Completing the square for a sextic potential on the line

(a) A particle on the line has H = −d²/dx² + V with V = x⁶/2 + x⁴/2 + 4x² (ħ²/2m = 1). E₀ is its lowest energy. Bound E₀ from below by factorizing H, and from above by a trial state.
(b) As in (a), with V = x⁶/2 + x⁴ + 4x².
(c) As in (a), with V = x⁶/2 + 4x⁴ + 4x².

Bounds are rounded outwards (lower ones down, upper ones up). Gaps, and the percentages by which bounds miss, come from the rounded numbers as printed.

(a) The ground state has no node, so work among even states. By symmetry all formulas are written for x > 0.

For real W(x), integrating ‖ψ′ + Wψ‖² by parts gives H = A†A + U, with A = d/dx + W and U = V + W′ − W² (W(0) = 0 leaves no boundary term). As A†A ≥ 0, E₀ ≥ inf U, and a number lies under U if the difference can be written with no negative term.

With W = ax, U = x⁶/2 + x⁴/2 + (4 − a²)x² + a, and inf U is largest near a = 2.08. For W = 17x/8,
  W′ = 17/8 and W² = 289x²/64
  U = x⁶/2 + x⁴/2 − 33x²/64 + 17/8
  U − 517/256 = x⁶/2 + x⁴/2 − 33x²/64 + 27/256 = (x² − 3/8)²(x²/2 + 47/64) + (9/64)(x² − 1/8)² ≥ 0
so E₀ ≥ 517/256 > 2.0195.

Upper bound. The mean energy of any trial state is at least E₀. The state ψ = e^(−ax²/2) has ⟨xⁿ⁺²⟩/⟨xⁿ⟩ = (n + 1)/(2a), and kinetic energy a/2. So ⟨H⟩ = a/2 + 15/(16a³) + 3/(8a²) + 2/a, which has a minimum near a = 2.37, and a = 7/3 gives E₀ ≤ 7/6 + 405/5488 + 27/392 + 6/7 = 35669/16464 < 2.1665.

A more flexible state does better. Take ψ = (1 + 2x²/5)φ with φ = e^(−3x²/2), so that ψ′/φ = −6x³/5 − 11x/5. Averaging over the normalized φ², ⟨xⁿ⁺²⟩/⟨xⁿ⟩ = (n + 1)/6, so ⟨x²⟩ = 1/6, ⟨x⁴⟩ = 1/12, ⟨x⁶⟩ = 5/72, ⟨x⁸⟩ = 35/432 and ⟨x¹⁰⟩ = 35/288. Then
  norm = ⟨4x⁴/25 + 4x²/5 + 1⟩ = 1/75 + 2/15 + 1 = 86/75
  kinetic = ⟨36x⁶/25 + 132x⁴/25 + 121x²/25⟩ = 1/10 + 11/25 + 121/150 = 101/75
  potential = ⟨2x¹⁰/25 + 12x⁸/25 + 77x⁶/50 + 37x⁴/10 + 4x²⟩ = 7/720 + 7/180 + 77/720 + 37/120 + 2/3 = 407/360
and E₀ ≤ (101/75 + 407/360)/(86/75) = 4459/2064 < 2.1604.

So 2.0195 ≤ E₀ ≤ 2.1604, a gap of 6.5% of the zero-point energy. Numerically (uncertified) E₀ ≈ 2.15824. On the same scale the lower bound misses it by 6.4%, and the upper bounds 2.1665 and 2.1604 by 0.38% and 0.10%. In the numerical state, ⟨A†A⟩ makes up 11% of E₀ − 517/256 and ⟨U − 517/256⟩ the other 89%.

(b) With W = ax, U = x⁶/2 + x⁴ + (4 − a²)x² + a, and inf U is largest near a = 2.13. For W = 11x/5,
  W′ = 11/5 and W² = 121x²/25
  U = x⁶/2 + x⁴ − 21x²/25 + 11/5
  U − 51/25 = x⁶/2 + x⁴ − 21x²/25 + 4/25 = (x² − 7/20)²(x²/2 + 64/49) + 43x⁴/980 + 73x²/5600 ≥ 0
so E₀ ≥ 51/25 = 2.04.

Upper bound. The state ψ = e^(−ax²/2) has ⟨xⁿ⁺²⟩/⟨xⁿ⟩ = (n + 1)/(2a), and kinetic energy a/2. So ⟨H⟩ = a/2 + 15/(16a³) + 3/(4a²) + 2/a, which has a minimum near a = 2.48, and a = 5/2 gives E₀ ≤ 5/4 + 3/50 + 3/25 + 4/5 = 223/100 = 2.23.

A more flexible state does better. Take ψ = (1 + 2x²/3)φ with φ = e^(−7x²/4), so that ψ′/φ = −7x³/3 − 13x/6. Averaging over the normalized φ², ⟨xⁿ⁺²⟩/⟨xⁿ⟩ = (n + 1)/7, so ⟨x²⟩ = 1/7, ⟨x⁴⟩ = 3/49, ⟨x⁶⟩ = 15/343, ⟨x⁸⟩ = 15/343 and ⟨x¹⁰⟩ = 135/2401. Then
  norm = ⟨4x⁴/9 + 4x²/3 + 1⟩ = 4/147 + 4/21 + 1 = 179/147
  kinetic = ⟨49x⁶/9 + 91x⁴/9 + 169x²/36⟩ = 5/21 + 13/21 + 169/252 = 55/36
  potential = ⟨2x¹⁰/9 + 10x⁸/9 + 65x⁶/18 + 19x⁴/3 + 4x²⟩ = 30/2401 + 50/1029 + 325/2058 + 19/49 + 4/7 = 16973/14406
and E₀ ≤ (55/36 + 16973/14406)/(179/147) < 2.2223.

So 2.0400 ≤ E₀ ≤ 2.2223, a gap of 8.2% of the zero-point energy. Numerically (uncertified) E₀ ≈ 2.22057. On the same scale the lower bound misses it by 8.1%, and the upper bounds 2.2300 and 2.2223 by 0.42% and 0.078%. In the numerical state, ⟨A†A⟩ makes up 10% of E₀ − 51/25 and ⟨U − 51/25⟩ the other 90%.

(c) With W = ax, U = x⁶/2 + 4x⁴ + (4 − a²)x² + a, and inf U is largest near a = 2.40. For W = 5x/2,
  W′ = 5/2 and W² = 25x²/4
  U = x⁶/2 + 4x⁴ − 9x²/4 + 5/2
  U − 13/6 = x⁶/2 + 4x⁴ − 9x²/4 + 1/3 = (243/64)(x² − 8/27)² + x⁶/2 + 13x⁴/64 ≥ 0
so E₀ ≥ 13/6 > 2.166.

With W = bx³ + ax, U = (1/2 − b²)x⁶ + (4 − 2ab)x⁴ + (−a² + 3b + 4)x² + a, and inf U is largest near a = 2.51 and b = 0.707. For W = 7x³/10 + 5x/2,
  W′ = 21x²/10 + 5/2 and W² = 49x⁶/100 + 7x⁴/2 + 25x²/4
  U = x⁶/100 + x⁴/2 − 3x²/20 + 5/2
  U − 1991/800 = x⁶/100 + x⁴/2 − 3x²/20 + 9/800 = (1/2)(x² − 3/20)² + x⁶/100 ≥ 0
so E₀ ≥ 1991/800 > 2.488.

Upper bound. The state ψ = e^(−ax²/2) has ⟨xⁿ⁺²⟩/⟨xⁿ⟩ = (n + 1)/(2a), and kinetic energy a/2. So ⟨H⟩ = a/2 + 15/(16a³) + 3/a² + 2/a, which has a minimum near a = 2.95, and a = 3 gives E₀ ≤ 3/2 + 5/144 + 1/3 + 2/3 = 365/144 < 2.535.

So 2.488 ≤ E₀ ≤ 2.535, a gap of 1.9% of the zero-point energy. Numerically (uncertified) E₀ ≈ 2.5171. On the same scale the lower bounds 2.166 and 2.488 miss it by 14% and 1.2%, and the upper by 0.71%. In the numerical state, and for the last W, ⟨A†A⟩ makes up 2% of E₀ − 1991/800 and ⟨U − 1991/800⟩ the other 98%.